Is the CCSD density matrix that of any state? H₂CNNO with C–H1 at 2.2 Å, (6e, 6o)

The model geometry is Cs, with these bond lengths in Å: C–N1 1.26; N1–N2 1.20; N2–O 1.21; each C–H 1.08. Angles: N2–N1–C 154°, O–N2–N1 134°, H1–C–N1 120°. Dihedrals: N2–N1–C–H1 −93°, O–N2–N1–C 180°. From there C–H1 is set to 2.2 Å, the pieces moving rigidly. H is the Coulomb Hamiltonian of 6 electrons in the 6 natural orbitals of a singlet CASSCF/cc-pVDZ solution, with 12 inner orbitals kept full. This finite model is defined by its integrals in double precision, and its lower bounds say nothing about the continuum.

Orbitals (main atomic weights):
1: π(N2–O); O 2p 55%, N2 2p 16%
2: π(C–N1); C 2p 46%, N1 2p 41%
3: σ(C–H1); H1 1s 50%, C 2p 28%
4: σ*(C–H1); H1 1s 48%, C 2p 27%
5: π*(C–N1); C 2p 53%, N1 2p 36%
6: π*(N1–N2, N2–O); N2 2p 44%, O 2p 25%

The determinant Φ with occupations |222000⟩ lies at −222.4280 hartree. E is H's lowest singlet eigenvalue, in millihartree (mEh) from there, and −E will be called the correlation energy. Which positivity conditions do the CCSD moments break, and does that take the CCSD energy below E?

Energy bounds are rounded outwards (lower ones down, upper ones up), and the Hartree–Fock, MP2, CCSD and CCSD(T) energies towards E. The bounds' gaps, and the percentages that follow, come from the printed numbers.

⟨H⟩ is linear in the one- and two-electron density matrices (the moments), so its minimum under conditions that every state obeys is a lower bound, here certified in interval arithmetic. The minimizing moments are called the optimum. With annihilators a, occupations n = a†a and their total N, ⟨B†B⟩ ≥ 0 for any linear combination B of monomials aa (D), a†a† (Q) or a†a (G). For aaa (T1) or a†aa (T2), the three-electron terms cancel in ⟨B†B + BB†⟩ ≥ 0. The moments are spin-invariant, and obey the sum rules ⟨X(N − 6)⟩ = ⟨XS_z⟩ = 0 for X = 1 or a†a.

Full CI (175 singlet functions) gives a state Ψ with the leading weights |222000⟩ 0.753, |220200⟩ 0.137, |202020⟩ 0.035, |022002⟩ 0.017, |121101⟩ 0.016, |211110⟩ 0.0075. Ψ proves E ≤ −151.822 and is numerically exact, so a lower bound's gap to that is its own slack. MP2, CCSD (iterated from the CISD amplitudes) and CCSD(T) are floating-point values for the same H, on the restricted Hartree–Fock solution that Φ relaxes to. Its HOMO–LUMO gap is 0.39 hartree. In mEh from Φ, it lies at −1.023, MP2 at −83.499, CCSD at −150.323 and CCSD(T) at −152.038.

The CCSD moments are symmetrized matrix elements between its left (Λ) and right states. They obey the sum rules and give its energy, but since the two states differ, squares need not be positive. Like the optima, they are uncertified. In this selection, n with no arrow counts both spins, and S is an orbital's spin.
rounded mean of | Ψ | CCSD | DQG+T1+T2 | DQG
n₁ | 1.911 | 1.913 | 1.910 | 1.905
n₂ | 1.896 | 1.893 | 1.894 | 1.880
n₃ | 1.668 | 1.670 | 1.667 | 1.654
n₄ | 0.338 | 0.335 | 0.340 | 0.353
n₅ | 0.104 | 0.107 | 0.106 | 0.118
n₆ | 0.082 | 0.082 | 0.083 | 0.089
a†₄↑a†₄↓a₃↓a₃↑ | −0.346 | −0.344 | −0.346 | −0.361
a†₅↑a†₅↓a₂↓a₂↑ | −0.204 | −0.208 | −0.204 | −0.208
a†₆↑a†₆↓a₁↓a₁↑ | −0.146 | −0.149 | −0.146 | −0.158
S₄·S₆ | −0.015 | −0.016 | −0.015 | −0.011
S₁·S₃ | −0.013 | −0.015 | −0.013 | −0.006

An eigenvalue is the least value of a condition's mean square over B with coefficients of norm 1. For the CCSD moments:
condition | eigenvalue | its operator B
D | −0.0014 | 0.71 a₆↓a₆↑ + 0.48 a₆↓a₄↑ − 0.48 a₆↑a₄↓ − 0.10 a₅↓a₅↑ + …
Q | −0.0014 | 0.69 a†₂↑a†₃↓ − 0.69 a†₂↓a†₃↑ − 0.10 a†₁↑a†₂↓ + 0.10 a†₁↓a†₂↑ + …
G | −0.0019 | 0.64 a†₂↑a₅↓ − 0.49 a†₃↑a₄↓ − 0.45 a†₁↑a₆↓ − 0.23 a†₃↑a₆↓ + 0.22 a†₁↑a₄↓ + …
T1 | −0.00028 | 0.39 a₄↓a₄↑a₁↑ − 0.39 a₆↑a₃↓a₁↑ − 0.39 a₆↓a₆↑a₁↑ − 0.35 a₆↓a₄↑a₁↑ + 0.25 a₆↑a₄↑a₁↓ + …
T2 | −0.0062 | 0.45 n₄↓a₃↑ − 0.45 a†₃↓a₄↓a₄↑ + 0.44 n₄↑a₃↑ − 0.29 n₃↓a₃↑ + 0.24 n₆↑a₃↑ + …

CCSD violates D, for example on orbitals 2 [π(C–N1)] and 5 [π*(C–N1)]. Take B₁ = a₂↓a₂↑ and B₂ = a₅↓a₅↑.
rounded mean of | Ψ | CCSD
B₁†B₁ = n₂↑n₂↓ | 0.9407 | 0.9385
B₂†B₂ = n₅↑n₅↓ | 0.0447 | 0.0454
B₁†B₂ = a†₂↑a†₂↓a₅↓a₅↑ | −0.2036 | −0.2075
In the last column the cross term's size exceeds the Cauchy–Schwarz limit √(0.9385×0.0454) = 0.2064. For B = 2B₁ + 9B₂, ⟨B†B⟩ = 4×0.9385 + 81×0.0454 − 36×0.2075 = −0.0386, against 0.0539 in Ψ.

CCSD violates Q, for example on orbitals 2 [π(C–N1)] and 5 [π*(C–N1)]. Take B₁ = a†₅↑a†₅↓ and B₂ = a†₂↑a†₂↓.
rounded mean of | Ψ | CCSD
B₁†B₁ = (1−n₅↑)(1−n₅↓) = 1 − n₅↑ − n₅↓ + n₅↑n₅↓ | 0.9406 | 0.9384
B₂†B₂ = (1−n₂↑)(1−n₂↓) = 1 − n₂↑ − n₂↓ + n₂↑n₂↓ | 0.0446 | 0.0454
B₁†B₂ = a₅↓a₅↑a†₂↑a†₂↓ = a†₂↑a†₂↓a₅↓a₅↑ | −0.2036 | −0.2075
In the last column the cross term's size exceeds the Cauchy–Schwarz limit √(0.9384×0.0454) = 0.2064. For B = 2B₁ + 9B₂, ⟨B†B⟩ = 4×0.9384 + 81×0.0454 − 36×0.2075 = −0.0390, against 0.0454 in Ψ.

CCSD violates G, for example on orbitals 2 [π(C–N1)], 3 [σ(C–H1)], 4 [σ*(C–H1)] and 5 [π*(C–N1)]. Take B₁ = a†₄↑a₂↑, B₂ = a†₄↓a₂↓ and B₃ = a†₃↑a₅↑.
rounded mean of | Ψ | CCSD
B₁†B₁ = n₂↑(1−n₄↑) = n₂↑ − n₂↑n₄↑ | 0.7904 | 0.7837
B₂†B₂ = n₂↓(1−n₄↓) = n₂↓ − n₂↓n₄↓ | 0.7904 | 0.7837
B₃†B₃ = (1−n₃↑)n₅↑ = n₅↑ − n₃↑n₅↑ | 0.0109 | 0.0043
B₁†B₂ = a†₂↑a₄↑a†₄↓a₂↓ = −a†₂↑a†₄↓a₄↑a₂↓ | 0.0014 | 0.0025
B₁†B₃ = a†₂↑a₄↑a†₃↑a₅↑ = a†₂↑a†₃↑a₅↑a₄↑ | −0.0174 | −0.0227
B₂†B₃ = a†₂↓a₄↓a†₃↑a₅↑ = a†₂↓a†₃↑a₅↑a₄↓ | −0.0493 | −0.0580
For B = B₁ + 2B₂ + 24B₃, the last column gives ⟨B†B⟩ = 0.7837 + 4×0.7837 + 576×0.0043 + 4×0.0025 − 48×0.0227 − 96×0.0580 = −0.2523, against 4.6680 in Ψ.

The lower bounds L are:
conditions | L | gap over −E | seconds
DQ | −749.944 | 394% | 0.2
DQG | −163.458 | 7.7% | 0.2
DQG+T1 | −154.747 | 1.9% | 0.3
DQG+T1+T2 | −152.467 | 0.42% | 1.7
Each comes with an identity ⟨H⟩ − L = a sum of squares, which holds for any moments that obey the sum rules. Split by condition, the certificates found give, in mEh:
certificate | moments | D | Q | G | T1 | T2 | rounding | ⟨H⟩ − L
DQ | Ψ | 319.963 | 278.158 | – | – | – | 0.001 | 598.122
DQ | CCSD | 322.737 | 276.884 | – | – | – | 0.000 | 599.621
DQG | Ψ | 1.868 | 0.947 | 8.820 | – | – | 0.001 | 11.636
DQG | CCSD | 1.946 | 1.148 | 10.041 | – | – | 0.000 | 13.135
DQG+T1 | Ψ | 0.348 | 0.185 | 1.319 | 1.072 | – | 0.001 | 2.925
DQG+T1 | CCSD | 0.103 | 0.018 | 2.186 | 2.116 | – | 0.001 | 4.424
DQG+T1+T2 | Ψ | 0.022 | 0.031 | 0.227 | 0.024 | 0.340 | 0.001 | 0.645
DQG+T1+T2 | CCSD | 0.019 | 0.035 | 0.492 | 0.121 | 1.478 | −0.001 | 2.144

CCSD is at least 1.499 mEh above E (about 0.99% of −E), although no state has its moments. CCSD(T) lies within the last pair of printed bounds, which do not say on which side of E it is. MP2 is at least 68.323 mEh above E (about 45% of −E).